Where are the electrons of Ac³⁺?

The actinium ion Ac³⁺ has 86 electrons and a fixed nucleus, with H = Σᵢ(−½∇ᵢ² − 89/rᵢ) + W (continuum, nonrelativistic, atomic units), where W sums 1/rᵢⱼ over 3655 pairs. Let n count the electrons within R of the nucleus. Bound ⟨n⟩ in an exact ground state, of energy E, for R = 0.023, 0.077, 0.21, 0.59 and 2.7 bohr.

Bounds are rounded outwards (lower ones down, upper ones up). The gap and percentages come from the printed numbers.

The Hartree–Fock determinant [Xe] 4f¹⁴ 5d¹⁰ 6s² 6p⁶ ¹S gives E ≤ −23721. So for any number t, a lower bound L on H + tn gives, in the ground state, t⟨n⟩ ≥ L − E ≥ L + 23721. Smearing the 86 electrons to Gaussians of width s lowers their repulsion, and their difference from a screening charge (charges q shaped like exp(−r²/a²)) has a positive Coulomb energy. Dropping that square gives Onsager's inequality W ≥ Σᵢu(rᵢ) − D, with u(r) = maxₛ[Σq erf(r/√(a² + s²))/r − 1/(√(2π)s)] and D = ΣΣqq′/√(π(a² + a′²)). That leaves independent electrons, whose lowest levels we add up. At t = 0, (q, a) = (3.9, 0.024), (15.4, 0.09), (37.5, 0.28), (27.9, 0.9) gives D ≤ 9108.11 (the unrounded sum of self-energies near 253, 1051, 2004, 345 and cross terms near 728, 587, 136, 2216, 536, 1253). At a few radii, with one term for each Gaussian and the smeared electron's self-energy last, adding the terms as rounded:

r | best s | u(r) | screened charge 89 − ru
0.01 | 0.012 | 157 + 191 + 151 + 35 − 33 = 501 | 84.0
0.03 | 0.017 | 111 + 183 + 150 + 35 − 23 = 456 | 75.3
0.1 | 0.036 | 39.0 + 131.7 + 143.8 + 34.8 − 11.1 = 338.2 | 55.2
0.3 | 0.085 | 13.0 + 51.3 + 106.6 + 33.6 − 4.7 = 199.8 | 29.1
1 | 0.31 | 3.90 + 15.40 + 37.47 + 24.07 − 1.29 = 79.55 | 9.5
3 | 1.2 | 1.30 + 5.13 + 12.49 + 9.26 − 0.33 = 27.85 | 5.5

Lower bounds on the filled levels of −½∇² − 89/r + u are 1s² −3475.81, 2s² −604.56, 2p⁶ −586.00, 3s² −153.06, 3p⁶ −143.64, 3d¹⁰ −125.67, 4s² −39.45, 4p⁶ −35.08, 4d¹⁰ −26.83, 4f¹⁴ −15.39, 5s² −9.72, 5p⁶ −8.02, 5d¹⁰ −5.02, 6s² −2.60, 6p⁶ −2.13, so E ≥ −15010.28 − 9108.11 ≥ −24119. That gap, 398 or 1.7% of the upper bound's size, gets divided by t, so t can't be small, while a large t distorts the atom.

The term tn is a barrier of radius R for t > 0, which bounds the count from below, and a well for t < 0, which bounds it from above. The screening is refitted each time. The table has the best t tried from a round series, and, if that gives information, a smaller and a larger one.

R | t | L | count
0.023 | 1000 | −22188 | ≥ 1.5
0.023 | 2000 | −20511 | ≥ 1.6
0.023 | 5000 | −17501 | ≥ 1.2
0.023 | −700 | −25632 | ≤ 2.8
0.023 | −1500 | −27558 | ≤ 2.6
0.023 | −3000 | −31972 | ≤ 2.8
0.077 | 150 | −22675 | ≥ 6.9
0.077 | 300 | −21362 | ≥ 7.8
0.077 | 700 | −18673 | ≥ 7.2
0.077 | −150 | −25707 | ≤ 13.3
0.077 | −300 | −27464 | ≤ 12.5
0.077 | −700 | −33121 | ≤ 13.5
0.21 | 70 | −22206 | ≥ 21.6
0.21 | 150 | −20311 | ≥ 22.7
0.21 | 300 | −17995 | ≥ 19.0
0.21 | −50 | −25633 | ≤ 38.3
0.21 | −100 | −27326 | ≤ 36.1
0.21 | −200 | −31259 | ≤ 37.7
0.59 | 20 | −22954 | ≥ 38.3
0.59 | 50 | −21485 | ≥ 44.7
0.59 | 100 | −19761 | ≥ 39.6
0.59 | −20 | −25370 | ≤ 82.5
0.59 | −50 | −27506 | ≤ 75.7
0.59 | −100 | −31599 | ≤ 78.8
2.7 | 20 | −22651 | ≥ 53.5
2.7 | 50 | −20898 | ≥ 56.4
2.7 | 100 | −18686 | ≥ 50.3
2.7 | −700 | −84316 | ≤ 86.6 (no information)

For the barrier of height 50 and radius 0.59, (q, a) = (3.2, 0.022), (12, 0.076), (19.3, 0.19), (49.7, 0.86) gives D ≤ 7275.59 and, per electron, the lower bounds 1s² −3467.78, 2s² −595.09, 2p⁶ −576.82, 3s² −139.76, 3p⁶ −130.82, 3d¹⁰ −113.89, 4s² −18.84, 4p⁶ −15.56, 4d¹⁰ −10.29, 5s² −9.81, 5p⁶ −7.60, 4f¹⁴ −4.80, 5d¹⁰ −3.27, 6s² −2.86, 6p⁶ −2.36, so H + tn ≥ −14208.94 − 7275.59 ≥ −21485. Hence ⟨n⟩ ≥ (−21485 + 23721)/50 ≥ 44.7. Keeping the screening of t = 0 would give only 35.0.

For the well of depth 50 and radius 0.59, (q, a) = (3.8, 0.024), (15.9, 0.088), (41.4, 0.3), (25, 0.47) gives D ≤ 11169.26 and, per electron, the lower bounds 1s² −3489.50, 2s² −619.36, 2p⁶ −600.35, 3s² −171.80, 3p⁶ −162.09, 3d¹⁰ −143.32, 4s² −63.55, 4p⁶ −59.00, 4d¹⁰ −50.33, 4f¹⁴ −38.24, 5s² −14.46, 5p⁶ −12.24, 5d¹⁰ −8.53, 5g⁸ −7.51, so H + tn ≥ −16336.66 − 11169.26 ≥ −27506. Hence ⟨n⟩ ≤ (−27506 + 23721)/(−50) ≤ 75.7. Keeping the screening of t = 0 would give only 79.8.

Taking the best rows, and that the count lies between 0 and 86:

R | subshells with ⟨r⟩ < R | determinant's count | certified count | enclosed charge 89 − ⟨n⟩
0.023 | 1s | 2.0 | 1.6 to 2.6 | 86.4 to 87.4
0.077 | 1s 2s 2p | 10.0 | 7.8 to 12.5 | 76.5 to 81.2
0.21 | 1s 2s 2p 3s 3p 3d | 28.5 | 22.7 to 36.1 | 52.9 to 66.3
0.59 | 1s 2s 2p 3s 3p 3d 4s 4p 4d 4f | 59.9 | 44.7 to 75.7 | 13.3 to 44.3
2.7 | 1s 2s 2p 3s 3p 3d 4s 4p 4d 4f 5s 5p 5d 6s 6p | 85.1 | 56.4 to 86.0 | 3.0 to 32.6

The intervals span 50%, 47%, 47%, 52% and 35% of the determinant's counts. On average at most 29.6 electrons lie beyond 2.7 bohr.